Relaxation rate of a birth–death process with saturable gain

A count n = 0, 1, 2, … rises by one at rate b(n) = 6(n + 1)/(n + 4) (saturable gain) and falls by one at rate d(n) = 0.25n + 0.2n(n − 1) (decay + pairwise competition). Bound the generator's gap Δ, with no cut-off on n.

Bounds are rounded outwards (lower ones down, upper ones up), and the constant B in Hardy's inequality is rounded up. Percentages come from the printed bounds.

For any observable f, the differences f(n+1) − f(n) decay under a tridiagonal matrix whose row n is −d(n), a(n) = b(n) + d(n+1), −b(n+1). Constants drop out, so its lowest level is Δ. A positive trial vector with successive ratios v(n) gives Chen's Barta-type bound Δ ≥ inf κ(n), κ = a(n) − d(n)/v(n−1) − b(n+1)v(n).
With v = 1, κ = (8n³ + 77n² + 205n − 260)/[20(n + 4)(n + 5)], and runs −0.65, 0.05, 87/140, 79/70, 1.6, 2.05, …. Its least value is at n = 0, and gives no bound.

From π(n+1)/π(n) = b(n)/d(n+1), the equilibrium π runs 0.0095, 0.057, 0.15, 0.23, 0.24, 0.17, 0.090, 0.037, 0.012, 0.0033, …, with median 4. Hardy's inequality gives Δ ≥ 1/(4B), where B is the largest product of a tail's probability and the resistance Σ1/(πb) between it and the median. From the unrounded π, the largest on each side are 0.00950 × 80.9 for n ≤ 0 and 0.144 × 2.62 for n ≥ 6. So Δ ≥ 1/(4 × 0.769) ≥ 0.325.

To force κ ≥ x, take p(n) = b(n+1)v(n) from the pivots p(n) = a(n) − x − b(n)d(n)/p(n−1):
n | b | d | a | p at x = 1.03, rounded down | at 1.04, up
0 | 1.5 | 0 | 1.75 | 0.72 | 0.71
1 | 2.4 | 0.25 | 3.3 | 1.436 | 1.415
2 | 3 | 0.9 | 4.95 | 2.039 | 2.002
3 | 24/7 | 1.95 | 239/35 | 2.519 | 2.45
4 | 3.75 | 3.4 | 9 | 2.908 | 2.756
5 | 4 | 5.25 | 11.5 | 3.248 | 2.841
6 | 4.2 | 7.5 | 14.35 | 3.621 | 2.223
7 | 48/11 | 10.15 | 966/55 | 4.301 | −3.4
8 | 4.5 | 13.2 | 21.15 | 6.309 | –
9 | 60/13 | 16.65 | 653/26 | – | –
As p(8) ≥ b(9), continue with v = 1. Then κ(9 + j) − 1.03 ≥ (20j³ + 681j² + 7447j + 24762)/[50(j + 13)(j + 14)] ≥ 0, so Δ ≥ 1.03. The pivot −3.4 shows that a finite block has a level at or below 1.04, so Δ ≤ 1.04.

The same two tests, with x optimized:
pivots kept | tail v | Δ ≥ | Δ ≤ | width over the best upper bound | seconds
2 | 1 | none | 1.43 | – | 0.1
3 | 1 | 0.413 | 1.29 | 85% | 0.1
5 | 1 | 0.919 | 1.120 | 19% | 0.1
7 | 1 | 1.0231 | 1.049 | 2.5% | 0.1
9 | 1 | 1.03157 | 1.0334 | 0.18% | 0.1
10 | 1 | 1.03190 | 1.03226 | 0.035% | 0.1
12 | 1 | 1.03197 | 1.03199 | 0.0019% | 0.1

So 1.03197 ≤ Δ ≤ 1.03199, a width of 0.0019% of the upper bound. Hardy reaches 31% of that bound. The test function n has ⟨b⟩/Var n ≈ 3.581/2.638, about 1.32 times that bound (uncertified).